Closed-form bounds for a C₈H₈ hydrocarbon with one square in the Hubbard model

The molecule is C₈H₈, with the SMILES C=CC1=CC(C=C)=C1. Its eight carbons, numbered in that order, have one π orbital each, and the eight bonds are 1–2–…–7, 3–8 and 5–8. The Hamiltonian is H = −t Σ hᵢⱼ + U Σ nᵢ↑nᵢ↓, where hᵢⱼ = Σσ (c†ᵢσ cⱼσ + h.c.) hops along a bond. Here t = 1 and U = 6, so energies are in units of t.

We bracket E₀, the lowest energy of this finite lattice model with eight π electrons, from the bond graph and its spectrum. Working figures are rounded, while bounds come from interval arithmetic.

Bounds are rounded outwards (lower ones down, upper ones up), and working figures to the nearest. Gaps and percentages come from the printed bounds, and a percentage after “at least” is rounded down.

The graph is bipartite, with the four atoms 1, 3, 5 and 7 on one sublattice and four on the other, so by Lieb's theorem the ground state has spin 0. Its adjacency matrix A has two zero eigenvalues, and the others are ±x, where y = x² solves y³ − 8y² + 16y − 8 = 0. So x = 2.2882, 1.4142 and 0.8740. Dropping the repulsion gives E₀ ≥ −2Σx ≥ −9.153.

At half filling the repulsion equals 3Σ(nᵢ − 1)². Give each atom all of its repulsion and half of each hop. Its d neighbours act as one orbital with hopping √d/2, so that star's lowest energy is 1.5 − √(2.25 + d). With two of degree 1, four of degree 2 and two of degree 3, E₀ ≥ −2×0.3028 − 4×0.5616 − 2×0.7913 = −4.4346.

Langer and Mattis's bound splits H − 12 by spin, into two copies of Tσ + 1.5Σsᵢ(nᵢσ − ½), where Tσ is one spin's hopping and sᵢ = 2nᵢ,−σ − 1 = ±1 is conserved. With s the diagonal matrix of those signs, each is at least −½tr√(A² + 2.25 − 1.5(As + sA)). Changing sign on one sublattice reverses only the last term, so by concavity it can be dropped:
E₀ ≥ 12 − tr√(A² + 2.25) ≈ 12 − 2(2.7360 + 2.0615 + 1.7361) − 2×1.5 = −4.0672, and the certified bound is E₀ ≥ −4.068.

Counting closed walks avoids the eigenvalues. From tr A² = 16, Jensen's inequality gives E₀ ≥ 12 − 8√(2 + 2.25) ≥ −4.493. The graph has eight bonds, 10 two-bond paths, 12 three-bond paths, two three-armed stars, one 4-cycle and two tailed 4-cycles, so tr A⁴ = 2×8 + 4×10 + 8×1 = 64 and tr A⁶ = 2×8 + 12×10 + 6×12 + 12×2 + 48×1 + 12×2 = 304. The Gauss rule with these moments of y = x² has nodes at the roots of 2y² − 11y + 6, 0.6140 and 4.8860, with weights 5.4045 and 2.5955. It can only overestimate √(y + 2.25), whose fourth derivative is negative, so E₀ ≥ −4.080, which recovers 97% of the 0.425 that Jensen lost.

For upper bounds, let the two spins fill the negative levels of −A with opposite staggered potentials ±Δ. At Δ = 2.7, with ω = √(x² + Δ²), each eigenvalue ±x contributes −x²/ω to the hopping energy and Δ/ω to the total staggered moment.

x | eigenvalues | ω | x²/ω | Δ/ω
2.2882 | 2 | 3.5392 | 1.4794 | 0.7629
1.4142 | 2 | 3.0479 | 0.6562 | 0.8859
0.8740 | 2 | 2.8379 | 0.2692 | 0.9514
0.0000 | 2 | 2.7000 | 0.0000 | 1.0000

The hopping energy is −4.8096, and the moment per atom is m = 0.90005. Each atom's double occupancy is (1 − mᵢ²)/4, and uneven moments only lower the total, so this spin-density wave's repulsion is at most 12(1 − m²) ≈ 2.2789, and E₀ ≤ −2.530. A self-consistent unrestricted determinant reaches −2.542, with |n↑ − n↓| = 0.94 (1, 7), 0.90 (4, 8), 0.89 (2, 6) and 0.85 (3, 5) on the atoms in brackets.

A product of singlets puts the two-electron ground state on 1–2, 3–8, 4–5 and 6–7 (3 − √13 = −0.6056 each). The other four bonds average to zero, so E₀ ≤ −2.422.

With the unrestricted determinant, −4.068 ≤ E₀ ≤ −2.542, a gap of 60% of that state's binding energy from separate atoms. A Lanczos vector over 4900 determinants reaches −3.297, so at least 49% of that gap is on the upper side. Redoing the closed-form constructions at other U gives (with a dash where no state binds by more than 1):

U | E₀ ≥ | ≤ spin-density wave | ≤ product of singlets | gap to the best of these
0.5 | −8.439 | −8.224 | −7.062 | 2.6%
1 | −7.795 | −7.326 | −6.246 | 6.4%
2 | −6.699 | −5.698 | −4.944 | 18%
4 | −5.115 | −3.581 | −3.313 | 43%
8 | −3.343 | −1.940 | −1.888 | 72%
16 | −1.891 | −0.992 | −0.984 | –